# Turning a rounded numerical certificate into a proof: 3 electrons in 3 orbitals of NO at 1.02 Å

NO, with its nuclei 1.02 Å apart along z. We keep 3 electrons in 3 localized ROHF/cc-pVDZ orbitals of the doublet, and freeze the other 12. Filled in the mean field: 1 = πy(N–O). Half filled: 2 = πx*(N–O). Empty: 3 = πy*(N–O).

H = Σ h_pq E_pq + ½ Σ (pq|rs) (E_pq E_rs − δ_qr E_ps), where E_pq = a†_p↑ a_q↑ + a†_p↓ a_q↓. It is defined by these rounded integrals, in units of 5 millihartree, with h_pq = h_qp and (pq|rs) = (qp|rs) = (rs|pq). Any others are zero.
h11 = −379, h22 = −276, h33 = −271, h13 = 9
(11|11) = 130, (11|22) = 106, (11|33) = 121, (22|22) = 117, (22|33) = 113, (33|33) = 130
(12|12) = 3, (13|13) = 34, (23|23) = 5
(11|13) = −14, (22|13) = 5, (33|13) = 6
(12|23) = 1

Proved bounds are rounded outwards, and the gaps between them come from the printed numbers. Means, estimates and other approximate numbers below are rounded one at a time, so a list of them can miss its exact total in the last digit, and one that shows as zero may just be small.

Let E be the lowest energy of 3 electrons with total spin 1/2. A numerical solver can find a sum of squares that nearly equals H − L, but its output is inexact, so it proves nothing as it stands. The aim is to repair it while giving up as little of L as possible. We keep very few digits here, so that the cost of each step shows.

## A trial state

H is small enough to diagonalize numerically, so we use the ground state and its energy to choose a short trial state, allowing up to nine configurations and 30 determinants in all. For an upper bound, mix these configurations, where |2↑0⟩ means a†_1↑ a†_1↓ a†_2↑ acting on the vacuum, and so on:
φ1 = |2↑0⟩
φ2 = |0↑2⟩
φ3 = |↑↑↓⟩ + |↑↓↑⟩ − 2|↓↑↑⟩
The determinant |2↑0⟩ has the energy −2·379 − 276 + 130 + 2·106 − 3 = −695. By the Slater–Condon rules, the lower triangle of ⟨φi|H + 695|φj⟩ is
φ1: 0
φ2: 34, 228
φ3: 3, −60, 735
Take ψ = 100 φ1 − 15 φ2 − 2 φ3. Then ⟨ψ|H + 695|ψ⟩ = −52560 and ⟨ψ|ψ⟩ = 10249, so E ≤ −695 − 52560/10249 ≤ −700.12.

## The solver's answer

Let e_pqrs = E_pq E_rs − δ_qr E_ps, n_p = E_pp and T_pq = E_pq + E_qp, with numbers in place of subscripts, as in e1123, let N count the electrons, and let S² be the square of their total spin. P_pp = a_p↓ a_p↑ and P_pq = a_q↓ a_p↑ + a_p↓ a_q↑ remove singlet pairs. R_pq = (√2 a_q↑ a_p↑, a_q↓ a_p↑ + a_q↑ a_p↓, √2 a_q↓ a_p↓) removes a triplet pair. Products of vectors are summed over their components. We give the solver a small penalty, refined over three runs, that favours using fewer operators. Here we let the solver use only the P and R and their adjoints. The solver says that H − L ≈ Σ G_XY X†Y + Z, with L = −701.21, where
Z = (N − 3)(−128 + 24.5 n1 + 70.4 n2 + 29.5 n3 + 4 T13) + 16.1(S² − 0.75)
vanishes on the states in question. G should be positive semidefinite, which would make the first part a sum of squares. It has these blocks, shown by their lower triangles.

Block 1:
P11: 3
P22: 0.8, 0.2
P33: 16.6, 4.6, 91.9
P13: 0.3, 0.1, 1.7, 0

Block 2:
P23: 21.1

Block 3:
R13: 2.4

Block 4:
P11†: 102.1
P22†: 2.2, 0.1
P33†: 17.4, 0.4, 3.2
P13†: −18.3, 0.9, 0.3, 62.5

Block 5:
P12†: 19.1
P23†: 1, 0

Block 6:
R13†: 10.1

## What is wrong with it

First, the identity isn't exact. To find the error ε = H − L − Z − Σ G X†Y, put everything in normal order, using
P_pr†P_qs = e_pqrs + e_psrq, halved for each P with two equal indices
R_pr†R_qs = e_pqrs − e_psrq
The adjoints of P and R give the same two-electron terms, along with one-electron terms and constants from their commutators. An operator and its adjoint have the same mean in a real state, so we count them together. For example, here are a few coefficients in H, less those in Z and in each block that has them:
e1111: 65 − 12.425 − 1.5 − 51.05 = 0.025
e1133: 121 − 45.95 − 2.4 − 62.5 − 10.1 = 0.05
e1331: 34 + 16.1 + 2.4 − 62.5 + 10.1 = 0.1
e2222: 58.5 − 58.325 − 0.1 − 0.05 = 0.025
e3333: 65 − 17.425 − 45.95 − 1.6 = 0.025
Altogether,
ε = 0.085 − 0.075 E11 − 0.075 E22 − 0.075 E33 + 0.025 e1111 + 0.05 e1122 + 0.05 e1133 + 0.1 e1331 + 0.025 e2222 + 0.05 e2233 + 0.025 e3333

Second, an optimal G has eigenvalues at zero, and rounding pushes some of them below it. The blocks' lowest eigenvalues, rounded down and checked exactly, are −0.053, 21.1, 2.4, −0.019, −0.053 and 10.1.

## The crudest repair

The mean of each E is at most 2 in size, and that of each e at most 4. Adding up the sizes of the coefficients gives ε ≥ 0.085 − 2·0.225 − 4·0.325 = −1.665. A block whose lowest eigenvalue is −η is at least −η Σ X†X, and each X†X is at most its largest eigenvalue:
block 1: Σ X†X ≤ 1 + 1 + 1 + 2 = 5
block 4: Σ X†X ≤ 1 + 1 + 1 + 2 = 5
block 5: Σ X†X ≤ 2 + 2 = 4
So E ≥ −701.21 − 1.665 − 5·0.053 − 5·0.019 − 4·0.053 = −703.447.

## Using the number of pairs

That allows every term of ε to be as bad as the limits of 2 and 4 permit, all at once, although its mean in ψ is only about 0.01. A better way is to treat ε like a Hamiltonian. For a fixed number of particles it is a constant plus a sum over pairs, with its one-particle part shared among each particle's partners. So it is at least that constant, plus the number of singlet pairs times the lowest singlet eigenvalue of that two-particle matrix, and the same for triplets. Here the electrons form 1.5 singlet and 1.5 triplet pairs, and the 3 holes 1.5 and 1.5. With the eigenvalues rounded down,
by electrons, ε ≥ 0.085 − 1.5·0.025 − 1.5·0.125 = −0.14
by holes, ε ≥ 0.185 − 1.5·0.125 − 1.5·0.125 = −0.19

The same method applies to the sum of the terms −η Σ X†X, whose mean in ψ is about −0.13. By electrons, it is at least −0.307 − 1.5·0.053 + 1.5·0.091 = −0.25. By holes, it is at least −0.265 − 1.5·0.038 + 1.5·0.079 = −0.2035. So E ≥ −701.21 − 0.14 − 0.2035 = −701.5535.

## Letting the pair blocks absorb the errors

An error only matters in the directions where G is nearly zero. Elsewhere G can absorb it for nothing. The blocks of P and R are themselves a two-particle matrix for electrons, and those of their adjoints are one for holes. So add ε, and the terms −η Σ X†X of all the other blocks, to one of these before taking its lowest eigenvalues.
With blocks 1, 2 and 3, by electrons, the sum is at least −0.222 − 1.5·0.023 + 1.5·0.083 = −0.132.
With blocks 4, 5 and 6, by holes, the sum is at least −0.08 − 1.5·0.114 + 1.5·0.004 = −0.245.
So E ≥ −701.21 − 0.132 = −701.342.
We try the remaining repairs only by electrons.

## Raising only the cheap diagonal entries

Adding η to every diagonal entry of a block costs η times the mean of Σ X†X. It may be cheaper to raise only the entries that its negative directions need, and among those to prefer an X†X with a small mean in ψ.
In block 4 the means are about 0.02, 0.00, 0.98 and 0.00. Adding 0.05 for P22† makes it positive.
In block 5 the means are about 0.03 and 0.98. Adding 0.06 for P23† makes it positive.
With these in place of the terms in η, the sum by electrons is at least −0.085 − 1.5·0.042 + 1.5·0.03 = −0.103. So E ≥ −701.21 − 0.103 = −701.313.

## Writing out the squares instead

Another way to make a block positive is to write it as explicit squares. Complete the square on its largest diagonal entry, round the coefficients, and repeat until only rounding errors are left. Squares are positive however they are rounded, and what is left of the block joins ε.
block 4: 102|P11† + 0.02 P22† + 0.17 P33† − 0.18 P13†|² + 59.2|P13† + 0.02 P22† + 0.06 P33†|²
block 5: 19.1|P12† + 0.05 P23†|²
With no terms in η, the sum by electrons is then at least 0.1545 − 1.5·0.166 − 1.5·0.07 = −0.1995. So E ≥ −701.21 − 0.1995 = −701.4095.

## What each repair costs

| repair | loss from L, in millihartree |
| --- | --- |
| adding up the sizes | 11.2 |
| counting pairs | 1.72 |
| absorbing the errors | 0.660 |
| raising only the cheap entries | 0.515 |
| writing out the squares | 0.998 |

## Result

So, rounding outwards, −701.32 ≤ E ≤ −700.12 is proved for this Hamiltonian. The window is 1.20 wide (about 6.0 millihartree). Diagonalizing in floating point gives E ≈ −700.14, which isn't part of the proof.

# The same method for 3 electrons in 3 orbitals of NO at 1.95 Å

NO, with its nuclei 1.95 Å apart along z. We keep 3 electrons in 3 localized ROHF/cc-pVDZ orbitals of the doublet, and freeze the other 12. Filled in the mean field: 1 = py(O). Half filled: 2 = px(N). Empty: 3 = py(N).

H = Σ h_pq E_pq + ½ Σ (pq|rs) (E_pq E_rs − δ_qr E_ps), where E_pq = a†_p↑ a_q↑ + a†_p↓ a_q↓. It is defined by these rounded integrals, in units of 5 millihartree, with h_pq = h_qp and (pq|rs) = (qp|rs) = (rs|pq). Any others are zero.
h11 = −308, h22 = −229, h33 = −229, h13 = 6
(11|11) = 153, (11|22) = 53, (11|33) = 55, (22|22) = 144, (22|33) = 129, (33|33) = 143
(13|13) = 4, (23|23) = 7
(11|13) = −15, (22|13) = 9, (33|13) = 11
(12|23) = 1

Let E be the lowest energy of 3 electrons with total spin 1/2.

## A trial state

H is small enough to diagonalize numerically, so we use the ground state and its energy to choose a short trial state, allowing up to nine configurations and 30 determinants in all. For an upper bound, mix these configurations, where |2↑0⟩ means a†_1↑ a†_1↓ a†_2↑ acting on the vacuum, and so on:
φ1 = |2↑0⟩
φ2 = |0↑2⟩
The determinant |2↑0⟩ has the energy −2·308 − 229 + 153 + 2·53 = −586. By the Slater–Condon rules, the lower triangle of ⟨φi|H + 586|φj⟩ is
φ1: 0
φ2: 4, 293
Take ψ = 50 φ1 − φ2. Then ⟨ψ|H + 586|ψ⟩ = −107 and ⟨ψ|ψ⟩ = 2501, so E ≤ −586 − 107/2501 ≤ −586.04.

## The solver's answer

Here we let the solver use only the P and R and their adjoints. The solver says that H − L ≈ Σ G_XY X†Y + Z, with L = −586.14, where
Z = (N − 3)(−117.3 − 7.4 n1 + 54.3 n2 + 52.3 n3 + 8.3 T13) + 12.3(S² − 0.75)
vanishes on the states in question. G should be positive semidefinite, which would make the first part a sum of squares. It has these blocks, shown by their lower triangles.

Block 1:
P11: 0
P22: 0.1, 53.8
P33: 0.9, 7, 56.7
P13: 0, 0.8, 2.4, 0.1

Block 2:
P12: 0
P23: 0.4, 23.9

Block 3:
R12: 0
R23: 0.2, 4.6

Block 4:
P11†: 186.3
P22†: −0.1, 0
P33†: 3.1, 0, 0.1
P13†: −23.4, 0.2, 0.3, 16.2

Block 5:
P12†: 12.3
P23†: 0.4, 0

## What is wrong with it

First, the identity isn't exact.
For example, here are a few coefficients in H, less those in Z and in each block that has them:
e1111: 76.5 + 16.625 − 93.15 = −0.025
e1133: 55 − 38.75 − 0.1 − 16.2 = −0.05
e1322: 18 − 16.6 − 0.8 + 0.4 − 0.8 = 0.2
e2233: 129 − 100.45 − 23.9 − 4.6 = 0.05
e3333: 71.5 − 43.075 − 28.35 − 0.05 = 0.025
Altogether,
ε = 0.065 + 0.075 E11 − 0.2 E13 − 0.025 E22 − 0.025 E33 − 0.025 e1111 + 0.2 e1113 − 0.05 e1122 − 0.05 e1133 + 0.2 e1322 + 0.025 e2222 + 0.05 e2233 + 0.025 e3333

Second, an optimal G has eigenvalues at zero, and rounding pushes some of them below it. The blocks' lowest eigenvalues, rounded down and checked exactly, are −0.049, −0.007, −0.009, −0.007 and −0.013.

## The crudest repair

Adding up the sizes of the coefficients gives ε ≥ 0.065 − 2·0.325 − 4·0.625 = −3.085. A block whose lowest eigenvalue is −η is at least −η Σ X†X, and each X†X is at most its largest eigenvalue:
block 1: Σ X†X ≤ 1 + 1 + 1 + 2 = 5
block 2: Σ X†X ≤ 2 + 2 = 4
block 3: Σ X†X ≤ 6 + 6 = 12
block 4: Σ X†X ≤ 1 + 1 + 1 + 2 = 5
block 5: Σ X†X ≤ 2 + 2 = 4
So E ≥ −586.14 − 3.085 − 5·0.049 − 4·0.007 − 12·0.009 − 5·0.007 − 4·0.013 = −589.693.

## Using the number of pairs

That allows every term of ε to be as bad as the limits of 2 and 4 permit, all at once, although its mean in ψ is only about 0.04. A better way is to treat ε like a Hamiltonian. Here the electrons form 1.5 singlet and 1.5 triplet pairs, and the 3 holes 1.5 and 1.5. With the eigenvalues rounded down,
by electrons, ε ≥ 0.065 − 1.5·0.104 − 1.5·0.056 = −0.175
by holes, ε ≥ −0.035 − 1.5·0.117 + 1.5·0.025 = −0.173

The same method applies to the sum of the terms −η Σ X†X, whose mean in ψ is about −0.10. By electrons, it is at least −0.087 − 1.5·0.085 + 1.5·0.012 = −0.1965. By holes, it is at least −0.381 + 1.5·0.02 + 1.5·0.106 = −0.192. So E ≥ −586.14 − 0.173 − 0.192 = −586.505.

## Letting the pair blocks absorb the errors

The blocks of P and R are themselves a two-particle matrix for electrons, and those of their adjoints are one for holes. So add ε, and the terms −η Σ X†X of all the other blocks, to one of these before taking its lowest eigenvalues.
With blocks 1, 2 and 3, by electrons, the sum is at least −0.022 − 1.5·0.037 − 1.5·0.009 = −0.091.
With blocks 4 and 5, by holes, the sum is at least −0.416 + 1.5·0.089 + 1.5·0.131 = −0.086.
So E ≥ −586.14 − 0.086 = −586.226.
We try the remaining repairs only by holes.

## Raising only the cheap diagonal entries

In block 1 the means are about 1.00, 0.00, 0.00 and 0.00. Adding 0.03 for P11 and 0.12 for P13 makes it positive.
In block 2 the means are about 1.00 and 0.00. Adding 0.01 for P12 makes it positive.
In block 3 the means are about 3.00 and 0.00. Adding 0.01 for R12 makes it positive.
With these in place of the terms in η, the sum by holes is at least −0.385 + 1.5·0.061 + 1.5·0.105 = −0.136. So E ≥ −586.14 − 0.136 = −586.276.

## Writing out the squares instead

block 1: 56.7|P33 + 0.02 P11 + 0.12 P22 + 0.04 P13|² + 53|P22 + 0.01 P13|²
block 2: 23.9|P23 + 0.02 P12|²
block 3: 4.6|R23 + 0.04 R12|²
With no terms in η, the sum by holes is then at least −0.12948 − 1.5·0.143 + 1.5·0.039 = −0.28548. So E ≥ −586.14 − 0.28548 = −586.42548.

## What each repair costs

| repair | loss from L, in millihartree |
| --- | --- |
| adding up the sizes | 17.8 |
| counting pairs | 1.82 |
| absorbing the errors | 0.430 |
| raising only the cheap entries | 0.680 |
| writing out the squares | 1.43 |

## Result

So, rounding outwards, −586.23 ≤ E ≤ −586.04 is proved for this Hamiltonian. The window is 0.19 wide (about 0.95 millihartree). Diagonalizing in floating point gives E ≈ −586.12, which isn't part of the proof.